The anatomy of a DQG certificate for septet Ru₂, (14e, 10o)

The bond length is set to 2.25 Å. H is the Coulomb Hamiltonian of 14 electrons in the 10 natural orbitals of a ⁷B₁u CASSCF/def2-TZVP (core potential on Ru) solution, with 9 inner orbitals (3 ag, 1 b₂g, 1 b₃g, 2 b₁u, 1 b₂u, 1 b₃u) kept full. This finite model is defined by its integrals in double precision, and its lower bounds say nothing about the continuum.

Orbitals (D2h labels; main atomic weights):
1 (ag): σ; Ru 4d 97%
2 (b₂u), 3 (b₃u): π; Ru 4d 100%
4 (b₁g): δ; Ru 4d 100%
5 (au): δ*; Ru 4d 100%
6 (b₂g), 7 (b₃g): π*; Ru 4d 100%
8 (b₁u): σ*; Ru 4d 98%
9 (b₁u): δ*; Ru 4d 100%
10 (ag): δ; Ru 4d 100%

The determinant Φ with occupations |2222111111⟩ and unpaired spins up lies at −188.0553 hartree. E is H's lowest septet eigenvalue, in millihartree (mEh) from there, and −E will be called the correlation energy. Which spin and symmetry blocks of the D, Q and G conditions carry the lower bound, and which squares hold its slack?

Energy bounds are rounded outwards (lower ones down, upper ones up). The gaps and percentages that follow come from the printed numbers, except the channels' shares in Φ and Ψ, which are rounded to add up to 100%.

⟨H⟩ is linear in the one- and two-electron density matrices (the moments), so its minimum under conditions that every state obeys is a lower bound, here certified in interval arithmetic. The minimizing moments are called the optimum. With annihilators a, occupations n = a†a and their total N, ⟨B†B⟩ ≥ 0 for any linear combination B of monomials aa (D), a†a† (Q) or a†a (G). For aaa (T1) or a†aa (T2), the three-electron terms cancel in ⟨B†B + BB†⟩ ≥ 0. T2′ is ⟨B†B + CC†⟩ ≥ 0, where C is of type a†aa and B adds single annihilators to it. The moments are averaged over the septet (Φ's and Ψ's below, too), and obey the sum rules ⟨S²⟩ = 12 and ⟨X(N − 14)⟩ = 0 for X = 1 or a†a. So the 14 electrons form 22 singlet and 69 triplet pairs, and the 6 holes 0 and 15. The singlet operators are P(p,q) = (a_p↑a_q↓ + a_q↑a_p↓)/√2, P(p,p) = a_p↑a_p↓ and C(p,q) = (a†_p↑a_q↑ + a†_p↓a_q↓)/√2, and the triplets are represented by R(p,q) = a_p↑a_q↑ and M(p,q) = a†_p↑a_q↓. Each condition thus splits into a singlet and a triplet channel, which are matrices with a row for each operator.

Full CI (32 ⁷B₁u functions) gives a state Ψ with the leading weights |2222111111⟩ 0.748, |1111222211⟩ 0.047, |2211221111⟩ 0.046, |2121212111⟩ 0.046, |1212121211⟩ 0.026, |1122112211⟩ 0.026 and occupations 1.866, 1.850, 1.850, 1.833, 1.175, 1.143, 1.143, 1.127, 1.009, 1.004. Another septet lies only about 5.1 mEh higher, so an optimum may resemble a mixture of states more than Ψ. Ψ proves E ≤ −162.41 and is numerically exact, so a lower bound's gap to that is its own slack. DQG gives E ≥ −194.3 in 0.2 s, a gap of 31.89 mEh, or 20% of the correlation energy.

The multipliers found write H − L = Σ w B†B, with L the bound and w ≥ 0 in mEh, up to the sum rules and the spin average. So in Φ the squares add up to −L = 194.3 mEh. These are the largest, with the leading terms of each normalized B (all such details are uncertified).
block | terms of B that annihilate Φ | its other terms | w | ⟨B†B⟩ in Φ | product
G singlet B₁u | 0.40 C(2,7) + 0.40 C(3,6) − 0.39 C(1,8) + … | −0.29 C(5,4) − 0.21 C(8,1) + 0.21 C(6,3) + 0.21 C(7,2) | 1575 | 0.11 | 173
That is 89% of the sum.

In Ψ they add up to the gap, and the bound would be exact if every B annihilated Ψ. These are the largest there.
block | terms of B that annihilate Φ | its other terms | w | ⟨B†B⟩ in Ψ | product
G singlet B₁u | 0.71 C(1,8) − 0.45 C(4,5) − 0.38 C(10,9) + … | −0.17 C(5,4) − 0.15 C(6,3) − 0.15 C(7,2) + 0.04 C(8,1) | 89.4 | 0.066 | 5.90
G singlet B₁u | 0.40 C(2,7) + 0.40 C(3,6) − 0.39 C(1,8) + … | −0.29 C(5,4) − 0.21 C(8,1) + 0.21 C(6,3) + 0.21 C(7,2) | 1575 | 0.0025 | 3.94
G singlet B₂g | 0.48 C(1,6) − 0.47 C(3,8) − 0.37 C(3,9) + … | 0.15 C(7,4) − 0.12 C(9,3) − 0.10 C(5,2) + 0.08 C(8,3) − 0.03 C(6,1) | 85.6 | 0.042 | 3.60
G singlet B₃g | 0.48 C(1,7) − 0.47 C(2,8) + 0.37 C(2,9) + … | 0.15 C(6,4) + 0.12 C(9,2) − 0.10 C(5,3) + 0.08 C(8,2) − 0.03 C(7,1) | 85.6 | 0.042 | 3.60
That is 53% of the sum.

Each channel's share of those two sums, over all its squares before rounding, and the bound without it:
channel | rows | in Φ | in Ψ | E ≥ without it | factor on the gap
D singlet | 55 | < 1% | < 1% | −194.3 | ×1.00
D triplet | 45 | < 1% | < 1% | −194.3 | ×1.00
Q singlet | 55 | < 1% | < 1% | −312.1 | ×4.69
Q triplet | 45 | < 1% | 1% | −194.3 | ×1.00
G singlet | 100 | 100% | 99% | −1027 | ×27.1
G triplet | 100 | < 1% | < 1% | −194.3 | ×1.00

Without the G singlet, the optimum violates G, for example on orbitals 9 [δ*] and 10 [δ]. Take B₁ = a†₁₀↑a₉↑ and B₂ = a†₁₀↓a₉↓.
rounded mean of | Ψ | optimum
B₁†B₁ = n₉↑(1−n₁₀↑) = n₉↑ − n₉↑n₁₀↑ | 0.169 | −0.055
B₂†B₂ = n₉↓(1−n₁₀↓) = n₉↓ − n₉↓n₁₀↓ | 0.169 | −0.055
B₁†B₂ = a†₉↑a₁₀↑a†₁₀↓a₉↓ = −a†₉↑a†₁₀↓a₁₀↑a₉↓ | −0.165 | −0.217
The last column's −0.055 for B₁ is already impossible, and the cross term makes it worse. For B = B₁ + B₂, ⟨B†B⟩ = −0.055 − 0.055 − 2×0.217 = −0.544, against 0.008 in Ψ.

Without the Q singlet, the optimum violates Q, for example on orbitals 1 [σ] and 8 [σ*]. Take B₁ = a†₈↑a†₈↓ and B₂ = a†₁↑a†₁↓.
rounded mean of | Ψ | optimum
B₁†B₁ = (1−n₈↑)(1−n₈↓) = 1 − n₈↑ − n₈↓ + n₈↑n₈↓ | 0.000 | 0.064
B₂†B₂ = (1−n₁↑)(1−n₁↓) = 1 − n₁↑ − n₁↓ + n₁↑n₁↓ | 0.000 | −0.032
B₁†B₂ = a₈↓a₈↑a†₁↑a†₁↓ = a†₁↑a†₁↓a₈↓a₈↑ | 0.000 | −0.192
The last column's −0.032 for B₂ is already impossible, and the cross term makes it worse. For B = B₁ + B₂, ⟨B†B⟩ = 0.064 − 0.032 − 2×0.192 = −0.352, against 0.000 in Ψ.

Dropping a single symmetry block of G gives these lower bounds, and factors on the gap.
symmetry | rows | singlet | triplet
Ag | 14 | −229.5 (×2.10) | −194.3 (×1.00)
B₁g | 12 | −199.3 (×1.16) | −194.3 (×1.00)
B₂g | 12 | −202.0 (×1.24) | −194.3 (×1.00)
B₃g | 12 | −202.0 (×1.24) | −194.3 (×1.00)
Au | 12 | −197.5 (×1.10) | −194.3 (×1.00)
B₁u | 14 | −993 (×26.0) | −194.3 (×1.00)
B₂u | 12 | −205.6 (×1.35) | −194.3 (×1.00)
B₃u | 12 | −205.6 (×1.35) | −194.3 (×1.00)

Adding three-index channels to DQG, one at a time:
added | rows | E ≥ | gap closed | seconds
T1 doublet | 330 | −194.3 | 0% | 0.5
T1 quartet | 120 | −194.3 | 0% | 0.3
T2′ doublet | 1010 | −173.85 | 64% | 2.4
T2′ quartet | 450 | −194.3 | 0% | 0.4
all four | 1910 | −173.85 | 64% | 3.4